Second-order perturbation theory made rigorous: a lower bound on the ²P° energy of Kr³³⁺

In Kr³³⁺, N = 3 electrons move around a fixed nucleus of charge Z = 36. In atomic units their nonrelativistic Hamiltonian is H = Σ h_i + Σ 1/r_ij, with h = −½∇² − Z/r and the second sum over the 3 pairs. We bound E, the lowest energy with total spin S = 1/2, orbital angular momentum L = 1 and odd parity, in the continuum and not just in a basis set. H conserves those and the z components of S and L, so we fix them all. States and levels of H always mean those of this sector. Working is shown rounded, but the final bounds have been verified in interval arithmetic from the exact integrals. Bounds on E are rounded outwards, and the windows between them come from the printed numbers. Some other working uses unrounded values, so its last digits may not match, and a number printed as zero may only be small.

Shells and pairs
The levels of h are −Z²/2n², which is −648 for the K shell (1s) and −162 for the L shell (2s and 2p). Call everything orthogonal to them external, or X. There h ≥ −Z²/18 = −72.00. The lowest occupation of the shells is K²L, with a one-electron energy of −(9/8)Z² = −1458. Its only ²P° term comes from the configuration 1s² 2p. Call it Φ. Here are the hydrogenic pair states ψ, with the mean number of pairs that Φ has in each. The last column is the squared norm of the part of ψ/r₁₂ in which both electrons are external.
pair | number | ⟨r₁₂⟩ | ⟨1/r₁₂⟩ | both external
1s² ¹S | 1 | 0.06076 | 22.50 | 248
1s2p ¹P° | 1/2 | 0.1419 | 9.355 | 24.5
1s2p ³P° | 3/2 | 0.1495 | 8.126 | 5.68

The upper bound
Summed over the pairs, the repulsion is 22.50 + (1/2)·9.355 + (3/2)·8.126 = 39.37, so the hydrogenic state has the energy −1418.63. With Z − q in place of Z in its orbitals, it has −(9/8)(Z² − q²) + 1.094(Z − q). That is least at q = 0.486, and gives E ≤ −1418.89. Hydrogenic orbitals with the separate charges 35.7 for 1s and 34.4 for 2p give E ≤ −1419.08.

Floors under the other states
Bazley's inequality says that 1/r₁₂ ≥ Π(Π r₁₂ Π)⁻¹Π for any projector Π on pair states. For each pair we may choose Π according to where the other electrons are, since that commutes with everything that acts on the pair. Take Π to project on the KK or KL pair states, whichever makes the number of K electrons 2, and Π = 0 if neither does. The resulting Hamiltonian conserves the occupation of the shells. With two K electrons, each pair within the K and L shells keeps a repulsion of 1/⟨r₁₂⟩. All other pairs keep nothing.

Each other occupation that occurs in the sector has a floor under its energy.
occupation | one-electron energy ≥ | lowest term | repulsion kept | floor
K²X | −1368.00 | 1s² ¹S | 16.46 | −1351.54
KL² | −972.00 | – | 0 | −972.00
KLX | −882.00 | – | 0 | −882.00
KX² | −792.00 | – | 0 | −792.00
L³ | −486.00 | – | 0 | −486.00
L²X | −396.00 | – | 0 | −396.00
LX² | −306.00 | – | 0 | −306.00
The only remaining occupation that symmetry doesn't rule out is X³, with a floor of −216.00.
Φ itself keeps a repulsion of 30.02, for an energy of −1427.98. So far, then, E ≥ −1427.99.

Treating Φ exactly
We needn't give up any repulsion in Φ. Let μ = ⟨Φ|H|Φ⟩ = −1418.63, and let R = (H − μ)Φ be the residual. Divide the states orthogonal to Φ into parts, such that H is at least the operator that equals μ + g_c on part c, and let w_c be the squared norm of R in that part. For a state aΦ + Σ χ_c, completing the square in each χ_c gives
⟨H − μ + x⟩ ≥ x|a|² + Σ [2 Re(a⟨χ_c|R⟩) + (x + g_c)|χ_c|²] ≥ [x − Σ w_c/(x + g_c)]|a|².
So E ≥ μ − x whenever every x + g_c is positive and x ≥ Σ w_c/(x + g_c). This is the Feshbach–Schur, or Löwdin, bound. Each gap g_c is a floor less μ.

Since Φ is an eigenstate of Σ h_i, R is just the part of (Σ 1/r_ij)Φ that is orthogonal to Φ. Its weight in KX² is (1/2)·24.5 + (3/2)·5.68 = 20.8. Its weight in K²X can be estimated from the spherical mean Y(r) of the potential that an outer electron feels from the others. The external part of Y times its orbital has a squared norm of ⟨Y²⟩ less the part within K and L, which is 377.3 − 305.6 = 71.7 for 2p. That adds up to 71.7 over the outer electrons, and with exchange and the other moves it is 54.0. Its whole squared norm is the variance σ² = 452, and the lowest gap is g = 67.09. Temple's inequality would give x = σ²/g = 6.73. Our inequality with a single part needs x(x + 67.09) = 452, or x = 6.17. But not all of R lies at the lowest floor. With one part for each occupation, x = 1.28:
part | weight w | gap g | w/(x + g)
K²X | 54.0 | 67.09 | 0.79
KL² | 28.6 | 446.6 | 0.06
KLX | 84.3 | 536.6 | 0.16
KX² | 20.8 | 626.6 | 0.03
L³ | 1.38 | 932.6 | 0.00
L²X | 14.6 | 1023 | 0.01
LX² | 248 | 1113 | 0.22

Step 1
We can divide a part further by the hydrogenic shell n of its external electrons, counting the continuum as n = ∞. Beyond shell n, each has h ≥ −Z²/2(n + 1)². At each step we try separating the next shell wherever we can, as far as n = 4 for one external electron and n = 3 for two.

The Hamiltonian H′ behind the floors discards D = H − H′ ≥ 0, whose mean in Φ is Δ = 39.37 − 30.02 = 9.35. With P = |Φ⟩⟨Φ|, our bound amounts to dropping (1 − P)D(1 − P). If we drop (1 − τP)D(1 − τP) instead, R is multiplied by τ, and Φ loses (1 − τ)²Δ. Writing s = Σ w_c/(x + g_c), the condition becomes x ≥ (1 − τ)²Δ + τ²s, which at the best τ is x ≥ sΔ/(s + Δ).

Of the five divisions that we try, we list the best two.
try | x falls by
separate n = 3 in K²X | 0.18
separate n = 3 in LX² | 0.01
use the discarded repulsion | 0.15
So we separate n = 3 in K²X. Then x = 1.10, with:
part | weight w | gap g | w/(x + g)
K²X with n = 3 for X | 14.6 | 67.09 | 0.21
K²X with n ≥ 4 for X | 39.4 | 98.59 | 0.40

Step 2
The floors don't need any repulsion in Φ. So where Π would put a pair's electron back in the L shell to make K²L, we can instead project on pairs with that electron in shell n = 3. The largest eigenvalue of r₁₂ is under 13.62/Z with a K partner, so that shell's floor in K²X rises by 36(2/13.62) = 5.29. But Φ then keeps only its KK repulsion, so Δ grows to 22.91.

Of the five divisions that we try, we list the best one.
try | x falls by
separate n = 4 in K²X | 0.04
let the n = 3 electron of K²X feel the repulsion | 0.02
use the discarded repulsion | 0.12
So we use the discarded repulsion. Then x = 0.99, with s = 1.10.

Step 3
try | x falls by
separate n = 4 in K²X | 0.04
separate n = 3 in KLX | 0.01
separate n = 3 in KX² | 0.00
separate n = 3 in L²X | 0.00
separate n = 3 in LX² | 0.01
let the n = 3 electron of K²X feel the repulsion | −0.05
So we separate n = 4 in K²X. Then x = 0.95, with:
part | weight w | gap g | w/(x + g)
K²X with n = 4 for X | 4.44 | 98.59 | 0.04
K²X with n ≥ 5 for X | 35.0 | 113.2 | 0.31

Step 4
try | x falls by
separate n = 3 in KLX | 0.01
separate n = 3 in KX² | 0.00
separate n = 3 in L²X | 0.00
separate n = 3 in LX² | 0.01
let the n = 3 electron of K²X feel the repulsion | −0.05
We keep a try only if it lowers x by at least 0.02, before rounding. Here none does, so we stop.

The proof
Take x = 0.96. The lowest gap of any state is 67.09, so every x + g_c is positive, and Σ w_c/(x + g_c) = 14.570/68.050 + 4.4412/99.550 + 34.981/114.13 + 28.559/447.59 + 84.291/537.59 + 20.756/627.59 + 1.3796/933.59 + 14.552/1023.6 + 248.29/1113.6 = 1.058. With Δ = 9.352, that makes sΔ/(s + Δ) = 0.950 ≤ x. So E ≥ μ − 0.96, with μ ≥ −1418.64.

Result
−1419.60 ≤ E ≤ −1419.08. The window of 0.52 is 1.3% of the hydrogenic state's repulsion, where Bazley's inequality alone left 8.91. For comparison, the hydrogenic 1s² 2s ²S has a repulsion of 1.023Z, so with q = 0.455 its energy is at most −1421.41. That proves that the lowest ²P° state lies at least 1.81 above the lowest ²S state.